Bounding H² instead of H: six Majorana fermions with seven couplings

The γᵢ are Hermitian, with γᵢγⱼ + γⱼγᵢ = 2δᵢⱼ, and act on 8 states, of both fermion parities. A string is a Hermitian product such as iγ₁γ₂, and squares to 1. Enclose the lowest eigenvalue E₀ of
  (a) H = 2iγ₁γ₄ − 3iγ₃γ₄ − 2iγ₃γ₆ + 2γ₁γ₂γ₃γ₆ − γ₁γ₂γ₄γ₅ + 3γ₁γ₃γ₅γ₆ − 2γ₃γ₄γ₅γ₆
  (b) H = 2iγ₁γ₄ + 2iγ₃γ₄ − 2iγ₃γ₆ − 2γ₁γ₂γ₃γ₆ + 4γ₁γ₂γ₄γ₅ − γ₁γ₃γ₅γ₆ − 4γ₃γ₄γ₅γ₆

Bounds are rounded outwards (lower ones down, upper ones up). Percentages come from the rounded numbers as printed.

(a) A sum Σ aP of mutually anticommuting strings squares to Σ a², so it is at least −√(Σ a²). Splitting the terms into such groups,
  2iγ₁γ₄ − 3iγ₃γ₄ + 2γ₁γ₂γ₃γ₆ + 3γ₁γ₃γ₅γ₆ ≥ −√(4 + 9 + 4 + 9) = −√26
  −γ₁γ₂γ₄γ₅ − 2iγ₃γ₆ − 2γ₃γ₄γ₅γ₆ ≥ −5 (term by term)
and E₀ ≥ −5 − √26 ≥ −10.0991.

In H², only commuting pairs leave cross terms:
  2(2iγ₁γ₄)(−2iγ₃γ₆) = −8γ₁γ₃γ₄γ₆
  2(2iγ₁γ₄)(−γ₁γ₂γ₄γ₅) = −4iγ₂γ₅
  2(−3iγ₃γ₄)(−2γ₃γ₄γ₅γ₆) = −12iγ₅γ₆
  2(−2iγ₃γ₆)(2γ₁γ₂γ₃γ₆) = 8iγ₁γ₂
  2(−2iγ₃γ₆)(−γ₁γ₂γ₄γ₅) = 4iγ₁γ₂γ₃γ₄γ₅γ₆
  2(−2iγ₃γ₆)(3γ₁γ₃γ₅γ₆) = −12iγ₁γ₅
  2(−2iγ₃γ₆)(−2γ₃γ₄γ₅γ₆) = −8iγ₄γ₅
  2(2γ₁γ₂γ₃γ₆)(−γ₁γ₂γ₄γ₅) = 4γ₃γ₄γ₅γ₆
  2(2γ₁γ₂γ₃γ₆)(−2γ₃γ₄γ₅γ₆) = 8γ₁γ₂γ₄γ₅
  2(−γ₁γ₂γ₄γ₅)(3γ₁γ₃γ₅γ₆) = 6γ₂γ₃γ₄γ₆
  2(−γ₁γ₂γ₄γ₅)(−2γ₃γ₄γ₅γ₆) = −4γ₁γ₂γ₃γ₆
So H² = 35 − 8γ₁γ₃γ₄γ₆ + 6γ₂γ₃γ₄γ₆ − 4iγ₂γ₅ + 4γ₃γ₄γ₅γ₆ − 12iγ₅γ₆ + 8iγ₁γ₂ + 4iγ₁γ₂γ₃γ₄γ₅γ₆ − 12iγ₁γ₅ − 8iγ₄γ₅ + 8γ₁γ₂γ₄γ₅ − 4γ₁γ₂γ₃γ₆.

Grouping again,
  8iγ₁γ₂ − 4iγ₂γ₅ + 6γ₂γ₃γ₄γ₆ ≤ √(64 + 16 + 36) = 2√29
  −12iγ₁γ₅ − 8iγ₄γ₅ − 8γ₁γ₃γ₄γ₆ − 12iγ₅γ₆ ≤ √(144 + 64 + 64 + 144) = 4√26
  8γ₁γ₂γ₄γ₅ − 4γ₁γ₂γ₃γ₆ + 4γ₃γ₄γ₅γ₆ + 4iγ₁γ₂γ₃γ₄γ₅γ₆ ≤ 20 (term by term)
Thus H² ≤ 55 + 4√26 + 2√29 and E₀ ≥ −9.2826.

For an upper bound, start from the state with iγ₂γ₄ = iγ₃γ₆ = 1, iγ₁γ₅ = −1. With c = cos θ and s = sin θ, U = exp(iθG/2) has U†PU = cP + i·sPG if P anticommutes with G. Apply U in turn for
  G = iγ₂γ₅, c₁ = 3/5, s₁ = 4/5
  G = iγ₄γ₆, c₂ = 12/13, s₂ = −5/13
  G = γ₃γ₄γ₅γ₆, c₃ = 4/5, s₃ = 3/5
Only products of the fixed strings have nonzero means in the starting state, so ⟨iγ₁γ₄⟩ = −c₁c₂s₃ = −108/325, ⟨iγ₃γ₄⟩ = −s₂ = 5/13, ⟨iγ₃γ₆⟩ = ⟨γ₁γ₂γ₄γ₅⟩ = c₂ = 12/13, ⟨γ₁γ₂γ₃γ₆⟩ = −s₁c₂ = −48/65, ⟨γ₁γ₃γ₅γ₆⟩ = −c₁c₂c₃ = −144/325, ⟨γ₃γ₄γ₅γ₆⟩ = s₁ = 4/5. This gives ⟨H⟩ = 2·(−108/325) − 3·(5/13) − 2·(12/13) + 2·(−48/65) − 12/13 + 3·(−144/325) − 2·(4/5) = −2923/325 ≤ −8.9938.

Hence −9.2826 ≤ E₀ ≤ −8.9938, a gap of 3.2% of the trial energy's depth below the spectrum's mean (at 0). Numerically (uncertified) E₀ ≈ −9.0446, so the lower bound has 82% of the slack.

(b) Grouping the terms,
  2iγ₁γ₄ − γ₁γ₃γ₅γ₆ − 4γ₃γ₄γ₅γ₆ ≥ −√(4 + 1 + 16) = −√21
  2iγ₃γ₄ + 4γ₁γ₂γ₄γ₅ ≥ −√(4 + 16) = −2√5
  −2iγ₃γ₆ − 2γ₁γ₂γ₃γ₆ ≥ −4 (term by term)
and E₀ ≥ −4 − 2√5 − √21 ≥ −13.0548.

The cross terms are
  2(2iγ₁γ₄)(−2iγ₃γ₆) = −8γ₁γ₃γ₄γ₆
  2(2iγ₁γ₄)(4γ₁γ₂γ₄γ₅) = 16iγ₂γ₅
  2(2iγ₃γ₄)(−4γ₃γ₄γ₅γ₆) = 16iγ₅γ₆
  2(−2iγ₃γ₆)(−2γ₁γ₂γ₃γ₆) = −8iγ₁γ₂
  2(−2iγ₃γ₆)(4γ₁γ₂γ₄γ₅) = −16iγ₁γ₂γ₃γ₄γ₅γ₆
  2(−2iγ₃γ₆)(−γ₁γ₃γ₅γ₆) = 4iγ₁γ₅
  2(−2iγ₃γ₆)(−4γ₃γ₄γ₅γ₆) = −16iγ₄γ₅
  2(−2γ₁γ₂γ₃γ₆)(4γ₁γ₂γ₄γ₅) = 16γ₃γ₄γ₅γ₆
  2(−2γ₁γ₂γ₃γ₆)(−4γ₃γ₄γ₅γ₆) = −16γ₁γ₂γ₄γ₅
  2(4γ₁γ₂γ₄γ₅)(−γ₁γ₃γ₅γ₆) = 8γ₂γ₃γ₄γ₆
  2(4γ₁γ₂γ₄γ₅)(−4γ₃γ₄γ₅γ₆) = 32γ₁γ₂γ₃γ₆
So H² = 49 − 8γ₁γ₃γ₄γ₆ + 8γ₂γ₃γ₄γ₆ + 16iγ₂γ₅ + 16γ₃γ₄γ₅γ₆ + 16iγ₅γ₆ − 8iγ₁γ₂ − 16iγ₁γ₂γ₃γ₄γ₅γ₆ + 4iγ₁γ₅ − 16iγ₄γ₅ − 16γ₁γ₂γ₄γ₅ + 32γ₁γ₂γ₃γ₆.

Grouping again,
  4iγ₁γ₅ − 16iγ₄γ₅ − 8γ₁γ₃γ₄γ₆ ≤ √(16 + 256 + 64) = 4√21
  16iγ₂γ₅ + 32γ₁γ₂γ₃γ₆ + 8γ₂γ₃γ₄γ₆ + 16iγ₅γ₆ ≤ √(256 + 1024 + 64 + 256) = 40
  −8iγ₁γ₂ − 16γ₁γ₂γ₄γ₅ + 16γ₃γ₄γ₅γ₆ − 16iγ₁γ₂γ₃γ₄γ₅γ₆ ≤ 56 (term by term)
Thus H² ≤ 145 + 4√21 and E₀ ≥ −12.7801.

For an upper bound, start from the state with iγ₁γ₂ = iγ₄γ₅ = −1, iγ₃γ₆ = 1. Apply U in turn for
  G = γ₁γ₃γ₅γ₆, c₁ = 24/25, s₁ = 7/25
  G = iγ₄γ₆, c₂ = 40/41, s₂ = 9/41
Then ⟨iγ₁γ₄⟩ = −s₁c₂ = −56/205, ⟨iγ₃γ₄⟩ = −s₂ = −9/41, ⟨iγ₃γ₆⟩ = c₂ = 40/41, ⟨γ₁γ₂γ₃γ₆⟩ = c₁c₂ = 192/205, ⟨γ₁γ₂γ₄γ₅⟩ = −c₂ = −40/41, ⟨γ₁γ₃γ₅γ₆⟩ = 0, ⟨γ₃γ₄γ₅γ₆⟩ = c₁ = 24/25. This gives ⟨H⟩ = 2·(−56/205) + 2·(−9/41) − 2·(40/41) − 2·(192/205) + 4·(−40/41) − 4·(24/25) ≤ −12.5521.

Hence −12.7801 ≤ E₀ ≤ −12.5521, a gap of 1.8% of the trial energy's depth below the spectrum's mean (at 0). Numerically E₀ ≈ −12.6365, so the lower bound has 63% of the slack.